Casimir inequalities for a spin-(½, ½, 1, 1, ½) Heisenberg strip with five sites and two squares per cell

Each cell n ∈ ℤ has spins aₙ, bₙ, cₙ, dₙ and fₙ of lengths ½, ½, 1, 1 and ½ (ħ = 1), and

H = Σₙ [aₙ·bₙ + fₙ·aₙ₊₁ + 4 (aₙ·cₙ + dₙ·aₙ₊₁ + cₙ·dₙ) + bₙ·dₙ + cₙ·fₙ].

Bound the ground-state energy per cell, e, in exact rationals by adding angular momenta.

Bounds and percentage ranges are rounded outwards (lower ends down, upper ends up), but a fraction's decimal after ≈ is rounded to the nearest. The gap and percentages come from the printed bounds.

Averaged over n, let x = ⟨aₙ·bₙ + fₙ·aₙ₊₁⟩/2, y = ⟨aₙ·cₙ + dₙ·aₙ₊₁⟩/2, z = ⟨bₙ·dₙ + cₙ·fₙ⟩/2 and u = ⟨cₙ·dₙ⟩, so that e = 2x + 8y + 2z + 4u. A block here is two groups of spins, with one coupling inside each and one between them. The pairs in a group of total length A add up to [A(A + 1) − Σs(s + 1)]/2, and groups of lengths A ≥ B have a scalar product in [−B(A + 1), AB]. A block's lowest level, averaged over its images under the lattice's symmetries, is a linear inequality on the means, and a linear program combines these.

Single bonds give x ≥ −3/4, y ≥ −1, z ≥ −1 and u ≥ −2, so e ≥ −3/2 − 8 − 2 − 8 = −39/2 = −19.5.

Blocks of three spins:
- a₂·(f₁ + b₂) ≥ −½×(1 + 1), so x ≥ −1/2 (the last optimum had −3/4).
- a₂·(d₁ + c₂) ≥ −½×(2 + 1), so y ≥ −3/4 (was −1).
- c₁·(a₁ + d₁) ≥ −1×(3/2 + 1), so y + u ≥ −5/2 (was −3).
- d₁·(b₁ + c₁) ≥ −1×(3/2 + 1), so z + u ≥ −5/2 (was −3).
Then e = 2x + 6y + 2(y + u) + 2(z + u) ≥ −1 − 9/2 − 5 − 5 = −31/2 = −15.5. An optimal point is x = −1/2, y = −3/4, z = −3/4, u = −7/4.

Blocks of four spins:
- a₂·(d₁ + f₁ + c₂) ≥ −½×(5/2 + 1), so x + 2y ≥ −7/4 (was −2).
- c₁·(a₁ + d₁ + f₁) ≥ −1×(2 + 1), so y + z + u ≥ −3 (was −13/4).
Then e = 2(x + 2y) + 2(y + z + u) + 2(y + u) ≥ −7/2 − 6 − 5 = −29/2 = −14.5. An optimal point is x = −5/12, y = −2/3, z = −1/2, u = −11/6. Such blocks of five or six gain nothing in x, y, z and u alone.

All two-group blocks of up to six among seven consecutive spins (ordered a₁, b₁, c₁, d₁, f₁, a₂, …), with 18 unknowns, stay at −29/2.

From above, take products of blocks in which two groups at full length are coupled to their least total spin. The projection theorem gives the moments, and a bond between blocks has their product. Periods of 1 and 2 cells were searched.
- Single spins, repeated every two cells: point a₁, d₁, f₁, b₂, c₂ up and b₁, c₁, a₂, d₂, f₂ down. Then x = −1/4, y = −1/2, z = −1/2 and u = −1, so e ≤ −19/2 = −9.5.
- Pairs: nothing lower was found.
- Up to five spins, repeated every two cells: couple a₁ + d₁ + f₁ (spin 2) with c₁ to total spin 1, pointing up, so that, for example, ⟨c₁·d₁⟩ = −3/2, ⟨a₁·c₁⟩ = −3/4, ⟨dᶻ₁⟩ = 3/4, ⟨aᶻ₁⟩ = 3/8 and ⟨cᶻ₁⟩ = −1/2; likewise a₂ + d₂ + f₂ with c₂, pointing down; point b₂ up and b₁ down. Then x = (−2×3/16 − 2×9/64)/4 = −21/128, y = (−2×3/4 − 2×9/32)/4 = −33/64, z = (−2×3/8 − 2×3/4)/4 = −9/16 and u = −3/2, so e ≤ −741/64 ≈ −11.5781.

Numerically, locally translation-invariant density matrices on 9 spins certify e ≥ −13.453 (0.6 s for the best cluster tried), and a matrix-product state of bond dimension 32 certifies e ≤ −13.185 (1 s). The gap between the rational bounds −29/2 and −741/64 is 2.92, about 22% of |e| ≈ 13.185. By the numerical bounds, the rational lower bound's own error is 35 to 46% of that gap.

The matrix-product state has x = −0.263, y = −0.645, z = −0.571 and u = −1.589 (uncertified). Its excess over −29/2 is the sum of each inequality's slack times its multiplier:

inequality | slack | multiplier | product
x + 2y ≥ −7/4 | 0.197 | 2 | 0.394
y + z + u ≥ −3 | 0.195 | 2 | 0.390
y + u ≥ −5/2 | 0.266 | 2 | 0.532

These products, from the rounded means, add up to 1.316.

With coupling J on the y and u bonds, e = 2x + 2Jy + 2z + Ju. Other blocks then matter too:
- a₂·(d₁ + f₁ + b₂ + c₂) ≥ −½×(3 + 1), so x + y ≥ −1.
- b₁·(a₁ + d₁) ≥ −½×(3/2 + 1), so x + z ≥ −5/4.

J | optimal x, y, z, u | e ≥
0 to 2 | −1/2, −1/2, −3/4, −7/4 | −5/2 − (11/4)J
2 to 8 | −1/4, −3/4, −1/2, −7/4 | −3/2 − (13/4)J